Weighted clusters for the spin-1/2 Heisenberg model on the simplex-decorated kagome lattice, J = (1, 0.5, 0.4, −1)

Spins 1/2 sit on the infinite kagome lattice with every site replaced by a fully connected group of sites, one for each of its bonds. Its 2D cell has twelve sites (A1 to A12), and A6(−1,1) is A6 shifted by (−1,1) cells. Each cell's 24 bonds form four symmetry classes:
class 1, J₁ = 1: A1–A3, A2–A5, A4–A8, A6–A12, A7–A10, A9–A11 (making dimers)
class 2, J₂ = 0.5: A1–A5, A2–A3, A4–A6, A7–A9, A8–A12, A10–A11 (making dimers)
class 3, J₃ = 0.4: A1–A2, A3–A5, A4–A12, A6–A8, A7–A11, A9–A10 (making dimers)
class 4, J₄ = −1: A1–A7, A2–A6(−1,1), A3–A4, A5–A9(0,1), A8–A10, A11–A12(−1,0) (making dimers)
H = Σ J Sᵢ·Sⱼ counts each bond once, with ħ = 1. Bound the ground-state energy per site, e.

Bounds are rounded outwards (lower ones down, upper ones up). Gaps and percentages come from the printed numbers.

Let c₁, c₂, c₃, c₄ be the means of ⟨S·S⟩ over each class. Then e = 0.5 c₁ + 0.25 c₂ + 0.2 c₃ − 0.5 c₄. Adding angular momenta shows c₁ ≥ −3/4 on a bond, −c₄ ≥ −1/4 on a bond, c₁ + c₂ ≥ −1 on a two-arm star (A1, A3, A5) and c₁ + c₂ + c₃ ≥ −3/4 on a triangle (A1, A2, A5). Multiplying by 0.25, 0.5, 0.05 and 0.2 and summing gives e ≥ −0.5125.

Any state bounds e from above. These repeat a unit along the given cell vectors, perhaps with commuting or disjoint gates on top, so that interval arithmetic can evaluate them on the infinite lattice.
optimized unit | repeated by | e ≤
twelve unentangled spins | (1,0) (0,1) | −0.2375 + 10⁻⁶
twelve spins with 24 commuting gates exp(−iθSᶻSᶻ), one a bond, in local axes | (1,0) (0,1) | −0.375 + 10⁻⁶
one 12-site cluster | (1,0) (0,1) | −0.3933
one 12-site cluster joined by three 4-site gates | (1,0) (0,1) | −0.3936

For Anderson's cluster bound, spread one cell's total couplings, 6 for c₁, 3 for c₂, 2.4 for c₃ and −6 for c₄, over the matching terms in a cluster, to make an operator W. Averaged over its symmetry copies, ⟨W⟩ = 12e in the ground state, so e ≥ λ/12 for its lowest eigenvalue λ. The weights can be tuned, and other terms added with weights that cancel over equivalent places, since neither changes that average. These are six of 48 clusters tried with tuned weights, each the best trade-off of bound and simplicity in its size range, except III, picked as a weaker contrast:
I, a class-3 bond with its four neighbours: A1, A2, A3, A5, A7, A6(−1,1)
II, a class-1 bond with its four neighbours and two further sites: A1, A3, A2, A5, A4, A7, A8, A10
III, a tetrahedron with its four neighbours: A1, A2, A3, A5, A4, A7, A9(0,1), A6(−1,1)
IV, a class-1 bond with its four neighbours and four further sites: A1, A3, A2, A5, A4, A7, A8, A10, A6, A9
V, a hexagon with its six neighbours: A1, A3, A4, A8, A10, A7, A2, A5, A6, A9, A11, A12
VI, a tetrahedron with its four neighbours and eight further sites: A1, A2, A3, A5, A4, A7, A9(0,1), A6(−1,1), A8, A10, A11(0,1), A12(−1,1), A11, A12, A10(0,1), A8(−1,1)

The table has certified lower bounds on e, with the number of free weights in brackets. The gap is from a row's best bound to the best trial state's energy, relative to that energy's magnitude, 0.3936.
cluster | sites | bonds by class | equal weights | tuned weights | added pair terms | added four-site terms | gap | seconds
I | 6 | 2+2+2+2 | −0.4360 | −0.4357 (1) | none free | none free | 11% | <0.1
II | 8 | 4+2+2+3 | −0.4294 | −0.4126 (3) | −0.4117 (6) | −0.4114 (21) | 4.5% | 0.2
III | 8 | 2+2+2+4 | −0.4352 | none free | none free | none free | 11% | <0.1
IV | 10 | 4+4+4+3 | −0.4208 | −0.4106 (5) | −0.4105 (12) | −0.4104 (105) | 4.3% | 0.6
V | 12 | 6+6+6+3 | −0.4306 | −0.4104 (1) | none free | none free | 4.3% | 0.3
VI | 16 | 6+6+6+6 | −0.4114 | −0.4102 (4) | −0.4102 (11) | not run | 4.2% | 19
On VI, tuned weights close 6.7% of the gap from −0.4114 and added pair terms none.

Number the sites of IV from 1 to 10. Each row's terms share its weight evenly.
for | terms | equal weight | mean in a ground state of that W | tuned weight
c₁ | 1–2 | 1.5 | −0.651 | 3.1
c₁ | 3–4 | 1.5 | −0.744 | 0.04
c₁ | 5–7, 6–8 | 3 | −0.632 | 2.86
c₂ | 1–4, 2–3 | 1.5 | −0.069 | 2.41
c₂ | 5–9, 6–10 | 1.5 | −0.117 | 0.59
c₃ | 1–3, 2–4 | 1.2 | 0.063 | 2.29
c₃ | 7–9, 8–10 | 1.2 | 0.045 | 0.11
c₄ | 1–6, 2–5 | −4 | 0.147 | −4.49
c₄ | 7–8 | −2 | 0.161 | −1.51
Equal weights let c₁ be −0.744 on 3–4 but −0.632 on the equivalent 5–7. Tuning gives these two terms the weights 0.040 and 1.4, and both means become −0.689 in a mixture of the tuned W's lowest states. For total Sᶻ = 0, 1, 2, 3, 4, W's lowest levels are −4.9269, −4.9269, −4.9177, −3.6361, −2.1496, and no other sector goes below the least of them. With these rounded weights, interval Cholesky factorization proves W ≥ −4.9270, so e ≥ −0.4106.

The best lower bound is the table's entry for VI with tuned weights, whose certificate isn't printed. So −0.4102 ≤ e ≤ −0.3936, which is 0.1561 to 0.1727 below the unentangled state's −0.2375. Diagonalizing 12 sites with periods (1,0) (0,1) gives an uncertified −0.4103, which the lower bound rules out for the infinite lattice.
uncertified mean | optimum of cluster VI | best trial state | difference × coefficient in e
c₁ | −0.6919 | −0.7146 | −0.0114
c₂ | −0.0753 | −0.0867 | −0.0029
c₃ | 0.0672 | 0.0771 | 0.0020
c₄ | 0.1175 | 0.0603 | 0.0286
The last column adds up to 0.0163, which differs from cluster VI's gap of 0.0166 owing to rounding.

Retuning cluster V, without added terms, at other values of J₂ gives these bounds, beside its uncertified means:
J₂ | e ≥ | c₁ | c₂ | c₃ | c₄
−0.1 | −0.4371 | −0.63 | 0.18 | −0.24 | 0.12
0.1 | −0.4208 | −0.66 | 0.14 | −0.18 | 0.12
0.3 | −0.4100 | −0.69 | 0.06 | −0.07 | 0.12
0.7 | −0.4293 | −0.60 | −0.30 | 0.20 | 0.13
0.9 | −0.4680 | −0.47 | −0.46 | 0.24 | 0.14
1.3 | −0.5785 | −0.30 | −0.61 | 0.20 | 0.15
Used as a trial state at another J₂, the original ground state has energy e + (0.5 c₂)(J₂ − 0.5), which can't be below that row's bound. Since e ≤ −0.3936, J₂ = 0.7 gives c₂ ≥ (−0.4293 + 0.3936)/0.1 ≥ −0.357 and J₂ = 0.1 gives c₂ ≤ (−0.4208 + 0.3936)/(−0.2) ≤ 0.136.